A one-dimensional mixture of two Bose gases with contact repulsion

Spinless particles fill an infinite line, with ħ = 1, total density 1 and pair potentials λc δ(x − x′). We bound the ground-state energy per particle, E, at λ = 0.02, 0.1, 1 and 2.

Species | Density | Mass | c with A | c with B
A (boson) | 0.2 | 1 | 6 | 3
B (boson) | 0.8 | 1 | 3 | 4

Bounds on E and e(γ) are rounded outwards (lower ones down, upper ones up). Gaps come from the printed numbers.

A Lieb–Liniger gas of density n, inverse mass μ and coupling g has the energy density μn³e(γ)/2, with γ = g/(μn). Here e rises from γ at weak coupling to π²/3, and is enclosed from its integral equation, at the unrounded γ. The lowest state of any symmetry is bosonic, so this is a lower bound for any set of species that share μ and g. Split H into such pieces, where the μ's of those that hold a species add to at most its 1/mass, and the g's of those that hold a pair to at most its λc. The pieces' energies add to a lower bound.

λ | Piece | n | μ | g | γ | e(γ) ≥ | Energy
0.02 | AB | 1 | 0.74 | 0.06 | 0.0811 | 0.071708 | 0.026532
0.02 | A | 0.2 | 0.26 | 0.06 | 1.15 | 0.71223 | 0.000741
0.02 | B | 0.8 | 0.26 | 0.02 | 0.0962 | 0.084098 | 0.005598
So E ≥ 0.03287.
0.1 | AB | 1 | 0.77 | 0.3 | 0.390 | 0.2961 | 0.11400
0.1 | A | 0.2 | 0.23 | 0.3 | 6.52 | 1.985 | 0.00183
0.1 | B | 0.8 | 0.23 | 0.1 | 0.543 | 0.3923 | 0.02310
So E ≥ 0.1389.
1 | AB | 1 | 0.83 | 3 | 3.61 | 1.501 | 0.6229
1 | A | 0.2 | 0.17 | 3 | 88.2 | 3.145 | 0.0021
1 | B | 0.8 | 0.17 | 1 | 7.35 | 2.081 | 0.0906
So E ≥ 0.715.
2 | AB | 1 | 0.89 | 6 | 6.74 | 2.012 | 0.8953
2 | A | 0.2 | 0.11 | 6 | 273 | 3.242 | 0.0014
2 | B | 0.8 | 0.11 | 2 | 22.7 | 2.783 | 0.0784
So E ≥ 0.975.

From above, a group of species shares one Lieb–Liniger wavefunction, with μ averaged over its particles and g over its pairs. Groups that overlap are independent, and add the mean field λc n n′ for each two of their species.

λ | Group | n | μ | g | γ | e(γ) ≤ | Energy
0.02 | AB | 1 | 1 | 0.0752 | 0.0752 | 0.06682 | 0.033410
So E ≤ 0.03341.
0.1 | AB | 1 | 1 | 0.376 | 0.376 | 0.2873 | 0.14365
So E ≤ 0.1437.
1 | AB | 1 | 1 | 3.76 | 3.76 | 1.534 | 0.7670
So E ≤ 0.767.
2 | AB | 1 | 1 | 7.52 | 7.52 | 2.099 | 1.0495
So E ≤ 1.050.

Method | λ = 0.02 | λ = 0.1 | λ = 1 | λ = 2
E ≥, pieces of one species (0.02 s per λ) | 0.02403 | 0.0990 | 0.464 | 0.603
E ≥, pieces of up to two species (0.03 s) | 0.03287 | 0.1389 | 0.715 | 0.975
E ≤, all independent | 0.03364 | 0.1472 | 0.945 | 1.564
E ≤, one group | 0.03341 | 0.1437 | 0.767 | 1.050
E ≤, all apart | 0.03839 | 0.1627 | 0.823 | 1.101
E ≤, best grouping | 0.03341 | 0.1437 | 0.767 | 1.050
best gap/upper bound | 1.6% | 3.3% | 6.8% | 7.1%